Three Coulomb attractions of strengths 3, 1 and 3 between masses 3, 3 and 4

In the 3D continuum (ħ = 1), three particles with masses 3, 3 and 4 have
H = p₁²/6 + p₂²/6 + p₃²/8 − 3/r₁₂ − 1/r₁₃ − 3/r₂₃.
E is the bottom of the spectrum at zero total momentum, with no exchange symmetry imposed.

Final and intermediate bounds are rounded outwards (lower ones down, upper ones up), with their coefficients rounded in the safe direction. Gaps come from the printed bounds.

1. Pairs. If the momentum k is conjugate to a separation r, then ak² − g/r is a hydrogen atom, so at least −g²/(4a). A sum of such terms is at least the sum of their minima. If each particle splits its kinetic energy equally among its pairs, they get a = 1/6, 7/48, 7/48, and E ≥ −(9/(1/6) + 1/(7/48) + 9/(7/48))/4 = −429/14 ≥ −30.65.

2. Pairs at zero total momentum. Each of these momenta is conjugate to its pair's separation, and is squared using p₁ + p₂ + p₃ = 0:
k₁₂ = 2p₁/3 − p₂/3, k₁₂² = 2p₁²/3 + p₂²/3 − 2p₃²/9
k₁₃ = 0.6p₁ − 0.4p₃, k₁₃² = 0.6p₁² − 0.24p₂² + 0.4p₃²
k₂₃ = 0.41p₂ − 0.59p₃, k₂₃² = −0.2419p₁² + 0.41p₂² + 0.59p₃²
The kinetic energy is at least 0.259k₁₂² + 0.0899k₁₃² + 0.248k₂₃², term by term:
p₁²: (2/3)·0.259 + 0.6·0.0899 − 0.2419·0.248 ≤ 1/6
p₂²: (1/3)·0.259 − 0.24·0.0899 + 0.41·0.248 ≤ 1/6
p₃²: −(2/9)·0.259 + 0.4·0.0899 + 0.59·0.248 ≤ 1/8
So E ≥ −(9/0.259 + 1/0.0899 + 9/0.248)/4 ≥ −20.55.

3. Local energy. The positive ψ = exp(−9r₁₂/2 − 12r₁₃/7 − 36r₂₃/7) cancels every 1/r, and by Barta's inequality E is at least the least value of
Hψ/ψ = −27/4 − 6/7 − 54/7 − (18/7)·cos θ₁ − (54/7)·cos θ₂ − (108/49)·cos θ₃,
where θᵢ is the triangle's angle at i. With unit vectors eᵢ along the opposite sides, taken round the triangle, Σ wᵢ cos θᵢ = w₁w₂w₃(Σ 1/wᵢ² − |Σ eᵢ/wᵢ|²)/2. Dropping the square leaves ((54/7)·(18/7)/(108/49) + (54/7)·(108/49)/(18/7) + (18/7)·(108/49)/(54/7))/2 = 801/98. So E ≥ −23.50.

4. A trial state. Any state's mean energy bounds E from above. Put r₁₂ = x + y, r₁₃ = x + z, r₂₃ = y + z, with volume r₁₂r₁₃r₂₃ dx dy dz. For the weight exp(−αx − βy − γz), let Π = αβγ. In units of 1/Π³, the overlap (the integral of 1) is 2(α + β + γ)(αβ + αγ + βγ) − 4Π, and the integral of 1/r₁₂ is 2α²β² + (α + β + γ)Π. By parts, ψ = e^(−F) has ⟨p²⟩ = ⟨∇²F⟩/2. Take ψ = exp(−2r₁₂ − 3r₁₃/2 − 5r₂₃/2).
ψ² has (α, β, γ) = (7, 9, 8), Π = 504 and overlap 2·24·191 − 4·504 = 7152. 1/r₁₂ gives 2·63² + 12096 = 20034, 1/r₁₃ gives 2·56² + 12096 = 18368 and 1/r₂₃ gives 2·72² + 12096 = 22464.
Then p₁² gives 2·20034 + (3/2)·18368 = 67620, p₂² gives 2·20034 + (5/2)·22464 = 96228 and p₃² gives (3/2)·18368 + (5/2)·22464 = 83712. The kinetic energy is (1/6)·67620 + (1/6)·96228 + (1/8)·83712 = 37772 and the net attraction is 3·20034 + 18368 + 3·22464 = 145862.
Multiplying the exponents by λ gives ⟨H⟩ ≤ 5.2814λ² − 20.394λ. At λ ≈ 1.931, E ≤ −20.394²/(4·5.2814) ≤ −19.68.

Result: −20.55 ≤ E ≤ −19.68. Relative to the trial state's total binding, 19.68, the gaps are 55.7% (equal shares), 4.4% (tuned shares) and 19.4% (local energy). A large basis gives −19.76 (uncertified), 0.79 above the lower bound and 0.08 below the upper.

Since ⟨k²⟩ ≥ ⟨1/r⟩², step 2 also shows that the true ground state has Σ a(⟨1/r⟩ − g/(2a))² ≤ 20.55 − 19.68 = 0.87. Hence
⟨1/r₁₂⟩ lies within √(0.87/0.259) of 3/(2·0.259), so between 3.95 and 7.63; the trial state has 5.41.
⟨1/r₁₃⟩ lies within √(0.87/0.0899) of 1/(2·0.0899), so between 2.45 and 8.68; the trial state has 4.96.
⟨1/r₂₃⟩ lies within √(0.87/0.248) of 3/(2·0.248), so between 4.17 and 7.93; the trial state has 6.07.

Second case. Three particles with masses 3, 3 and 4 have
H = p₁²/6 + p₂²/6 + p₃²/8 − 3/r₁₂ − 2/r₁₃ − 6/r₂₃.

1. Pairs. If each particle splits its kinetic energy equally among its pairs, they get a = 1/6, 7/48, 7/48, and E ≥ −(9/(1/6) + 4/(7/48) + 36/(7/48))/4 = −1149/14 ≥ −82.08.

2. Pairs at zero total momentum.
k₁₂ = 3p₁/4 − p₂/4, k₁₂² = 3p₁²/4 + p₂²/4 − 3p₃²/16
k₁₃ = 3p₁/4 − p₃/4, k₁₃² = 3p₁²/4 − 3p₂²/16 + p₃²/4
k₂₃ = 0.52p₂ − 0.48p₃, k₂₃² = −0.2496p₁² + 0.52p₂² + 0.48p₃²
The kinetic energy is at least 0.191k₁₂² + 0.121k₁₃² + 0.272k₂₃², term by term:
p₁²: (3/4)·0.191 + (3/4)·0.121 − 0.2496·0.272 ≤ 1/6
p₂²: (1/4)·0.191 − (3/16)·0.121 + 0.52·0.272 ≤ 1/6
p₃²: −(3/16)·0.191 + (1/4)·0.121 + 0.48·0.272 ≤ 1/8
So E ≥ −(9/0.191 + 4/0.121 + 36/0.272)/4 ≥ −53.14.

3. Local energy. The positive ψ = exp(−9r₁₂/2 − 24r₁₃/7 − 72r₂₃/7) cancels every 1/r, and by Barta's inequality E is at least the least value of
Hψ/ψ = −27/4 − 24/7 − 216/7 − (36/7)·cos θ₁ − (108/7)·cos θ₂ − (432/49)·cos θ₃,
where θᵢ is the triangle's angle at i. With unit vectors eᵢ along the opposite sides, taken round the triangle, Σ wᵢ cos θᵢ = w₁w₂w₃(Σ 1/wᵢ² − |Σ eᵢ/wᵢ|²)/2. Here that vector's length is at least 7/36 − 7/108 − 49/432 ≥ 0, so the cosine terms are largest on a line with particle 1 in the middle, where they give 108/7 + 432/49 − 36/7 = 936/49. So E ≥ −60.14.

4. A trial state. Take ψ = exp(−3r₁₂/2 − 3r₁₃/2 − 7r₂₃/2).
ψ² has (α, β, γ) = (6, 10, 10), Π = 600 and overlap 2·26·220 − 4·600 = 9040. 1/r₁₂ gives 2·60² + 15600 = 22800, 1/r₁₃ gives 2·60² + 15600 = 22800 and 1/r₂₃ gives 2·100² + 15600 = 35600.
Then p₁² gives (3/2)·22800 + (3/2)·22800 = 68400, p₂² gives (3/2)·22800 + (7/2)·35600 = 158800 and p₃² gives (3/2)·22800 + (7/2)·35600 = 158800. The kinetic energy is (1/6)·68400 + (1/6)·158800 + (1/8)·158800 = 173150/3 and the net attraction is 3·22800 + 2·22800 + 6·35600 = 327600.
Multiplying the exponents by λ gives ⟨H⟩ ≤ 6.3846λ² − 36.238λ. At λ ≈ 2.838, E ≤ −36.238²/(4·6.3846) ≤ −51.42.

Result: −53.14 ≤ E ≤ −51.42. Relative to the trial state's total binding, 51.42, the gaps are 59.6% (equal shares), 3.3% (tuned shares) and 17.0% (local energy). A large basis gives −51.52 (uncertified).

Since ⟨k²⟩ ≥ ⟨1/r⟩², step 2 also shows that the true ground state has Σ a(⟨1/r⟩ − g/(2a))² ≤ 53.14 − 51.42 = 1.72. Hence
⟨1/r₁₂⟩ lies within √(1.72/0.191) of 3/(2·0.191), so between 4.85 and 10.86; the trial state has 7.16.
⟨1/r₁₃⟩ lies within √(1.72/0.121) of 2/(2·0.121), so between 4.49 and 12.04; the trial state has 7.16.
⟨1/r₂₃⟩ lies within √(1.72/0.272) of 6/(2·0.272), so between 8.5 and 13.6; the trial state has 11.2.

Third case. Three particles with masses 3, 3 and 4 have
H = p₁²/6 + p₂²/6 + p₃²/8 − 3/r₁₂ − 3/r₁₃ − 4/r₂₃.

1. Pairs. If each particle splits its kinetic energy equally among its pairs, they get a = 1/6, 7/48, 7/48, and E ≥ −(9/(1/6) + 9/(7/48) + 16/(7/48))/4 = −789/14 ≥ −56.36.

2. Pairs at zero total momentum.
k₁₂ = 0.56p₁ − 0.44p₂, k₁₂² = 0.56p₁² + 0.44p₂² − 0.2464p₃²
k₁₃ = 0.6p₁ − 0.4p₃, k₁₃² = 0.6p₁² − 0.24p₂² + 0.4p₃²
k₂₃ = 0.56p₂ − 0.44p₃, k₂₃² = −0.2464p₁² + 0.56p₂² + 0.44p₃²
The kinetic energy is at least 0.195k₁₂² + 0.186k₁₃² + 0.224k₂₃², term by term:
p₁²: 0.56·0.195 + 0.6·0.186 − 0.2464·0.224 ≤ 1/6
p₂²: 0.44·0.195 − 0.24·0.186 + 0.56·0.224 ≤ 1/6
p₃²: −0.2464·0.195 + 0.4·0.186 + 0.44·0.224 ≤ 1/8
So E ≥ −(9/0.195 + 9/0.186 + 16/0.224)/4 ≥ −41.50.

3. Local energy. The positive ψ = exp(−9r₁₂/2 − 36r₁₃/7 − 48r₂₃/7) cancels every 1/r, and by Barta's inequality E is at least the least value of
Hψ/ψ = −27/4 − 54/7 − 96/7 − (54/7)·cos θ₁ − (72/7)·cos θ₂ − (432/49)·cos θ₃,
where θᵢ is the triangle's angle at i. Dropping the square leaves ((72/7)·(432/49)/(54/7) + (72/7)·(54/7)/(432/49) + (432/49)·(54/7)/(72/7))/2 = 1341/98. So E ≥ −41.87.

4. A trial state. Take ψ = exp(−2r₁₂ − 5r₁₃/2 − 3r₂₃).
ψ² has (α, β, γ) = (9, 10, 11), Π = 990 and overlap 2·30·299 − 4·990 = 13980. 1/r₁₂ gives 2·90² + 29700 = 45900, 1/r₁₃ gives 2·99² + 29700 = 49302 and 1/r₂₃ gives 2·110² + 29700 = 53900.
Then p₁² gives 2·45900 + (5/2)·49302 = 215055, p₂² gives 2·45900 + 3·53900 = 253500 and p₃² gives (5/2)·49302 + 3·53900 = 284955. The kinetic energy is (1/6)·215055 + (1/6)·253500 + (1/8)·284955 = 909695/8 and the net attraction is 3·45900 + 3·49302 + 4·53900 = 501206.
Multiplying the exponents by λ gives ⟨H⟩ ≤ 8.1339λ² − 35.851λ. At λ ≈ 2.204, E ≤ −35.851²/(4·8.1339) ≤ −39.50.

Result: −41.50 ≤ E ≤ −39.50. Relative to the trial state's total binding, 39.50, the gaps are 42.7% (equal shares), 5.1% (tuned shares) and 6.0% (local energy). A large basis gives −39.53 (uncertified).

In the trial state at λ = 2.204, ⟨p₁²⟩ ≈ 74.725, ⟨p₂²⟩ ≈ 88.083 and ⟨p₃²⟩ ≈ 99.013. The pair terms of step 2 then average:
12: 0.195·56.206 − 3·7.2363 ≈ −10.75, against the minimum −11.54
13: 0.186·63.300 − 3·7.7726 ≈ −11.54, against the minimum −12.10
23: 0.224·74.480 − 4·8.4975 ≈ −17.31, against the minimum −17.86